Sharing the kinetic energy among the terms of the potential −0.25/√r + r³

In the continuum in three dimensions, H = −∇² + V(r) (ħ = 1, mass ½), with V(r) = −0.25/√r + r³. Bound the lowest level E for ℓ = 0, ℓ = 1 and ℓ = 3 by splitting H into two one-term problems. Errors, in brackets, are relative to the kinetic energy.

Bounds are rounded outwards (lower ones down, upper ones up), and the scaled levels ε are rounded down. Errors come from the printed numbers.

Give each term a share x of T = −∇². The lowest level of a sum is at least the sum of the lowest levels, which by scaling are 0.25^(4/3) ε/x^(1/3) for −0.25/√r and x^(3/5) ε for r³. Each ε is the level for coefficients of unit size. It depends on λ, where the centrifugal term is (λ² − ¼)/r². Validated node counts bound ε from below. The best shares make ⟨T⟩ equal in the pieces' own ground states. Next, λ²/r² can have its own shares y, so that a piece's kinetic part is proportional to x(−d²/dr² − 1/(4r²)) + yλ²/r², and its own λ is λ√(y/x). The best y make the pieces agree on ⟨1/r²⟩ too. Moments are uncertified, as is a piece's slack, which is its energy in the true state minus its lowest level. Errors are measured from the middle of the true level's interval.

For ℓ = 0, λ = 0.5, and the true level has 3.175170 < E < 3.175171, ⟨T⟩ ≈ 2.10 and ⟨1/r²⟩ ≈ 2.67. With ε = −0.438042 and 3.45056, equal shares give −0.0869 + 2.2765, or E ≥ 2.18 (47%), and ⟨T⟩ ≈ 0.0579 and 2.73. Shares 0.0339 and 0.9661 give −0.21316 + 3.37989, or E ≥ 3.1667 (0.40%), with ⟨T⟩ ≈ 2.10 and 2.10, and ⟨1/r²⟩ ≈ 3.72 and 2.64. With both kinds of share:
term | x | y | own λ | ε | level | ⟨1/r²⟩ | share of slack
−0.25/√r | 0.021 | 0.0598 | 0.84374 | −0.366764 | −0.20936 | 2.68 | 98%
r³ | 0.979 | 0.9402 | 0.48999 | 3.42447 | 3.38114 | 2.68 | 2%
This sums to E ≥ 3.1717 (0.17%), so y removes 59% of the error. The radial function exp(−½(r/b)²) has ⟨H⟩ ≈ 1.5/b² − 0.255691/√b + 2.25676b³. At b = 0.844 that is 2.10575 − 0.27832 + 1.35679, so E ≤ 3.1843 (0.43%). The radial function exp(−½(r/b)^2.2) has ⟨H⟩ ≈ 1.75163/b² − 0.263435/√b + 1.77431b³. At b = 0.914 that is 2.096766 − 0.275550 + 1.354778, so E ≤ 3.17600 (0.040%).

For ℓ = 1, λ = 1.5, and the true level has 5.957786 < E < 5.957787, ⟨T⟩ ≈ 3.74 and ⟨1/r²⟩ ≈ 0.962. With ε = −0.286611 and 6.19185, equal shares give −0.057 + 4.085, or E ≥ 4.02 (52%), and ⟨T⟩ ≈ 0.0379 and 4.90. Shares 0.016 and 0.984 give −0.17913 + 6.13222, or E ≥ 5.9530 (0.13%), with ⟨T⟩ ≈ 3.73 and 3.74, and ⟨1/r²⟩ ≈ 1.17 and 0.959. With both kinds of share:
term | x | y | own λ | ε | level | ⟨1/r²⟩
−0.25/√r | 0.0071 | 0.022 | 2.6404 | −0.215096 | −0.176252 | 0.962
r³ | 0.9929 | 0.978 | 1.4887 | 6.15955 | 6.133273 | 0.962
This sums to E ≥ 5.95702 (0.020%), so y removes 84% of the error. The radial function r exp(−½(r/b)^2.2) has ⟨H⟩ ≈ 3.023014/b² − 0.222141/√b + 3.37502704b³. At b = 0.899 that is 3.740423 − 0.234287 + 2.452203, so E ≤ 5.95834 (0.015%).

For ℓ = 3, λ = 3.5, and the true level has 12.072759 < E < 12.072760, ⟨T⟩ ≈ 7.38 and ⟨1/r²⟩ ≈ 0.458. With ε = −0.184006 and 12.2734, equal shares give −0.037 + 8.097, or E ≥ 8.06 (54%), and ⟨T⟩ ≈ 0.0243 and 9.72. Shares 0.00688 and 0.99312 give −0.152366 + 12.222665, or E ≥ 12.0702 (0.035%), with ⟨T⟩ ≈ 7.38 and 7.38, and ⟨1/r²⟩ ≈ 0.512 and 0.458. With both kinds of share:
term | x | y | own λ | ε | level | ⟨1/r²⟩
−0.25/√r | 0.0025 | 0.00816 | 6.3233 | −0.129897 | −0.150732 | 0.458
r³ | 0.9975 | 0.99184 | 3.4901 | 12.2416 | 12.223228 | 0.458
This sums to E ≥ 12.07249 (0.0037%), so y removes 89% of the error. The radial function r³ exp(−½(r/b)^2.2) has ⟨H⟩ ≈ 5.691701/b² − 0.188197/√b + 7.225917b³. At b = 0.878 that is 7.383343 − 0.200847 + 4.890762, so E ≤ 12.07326 (0.0068%).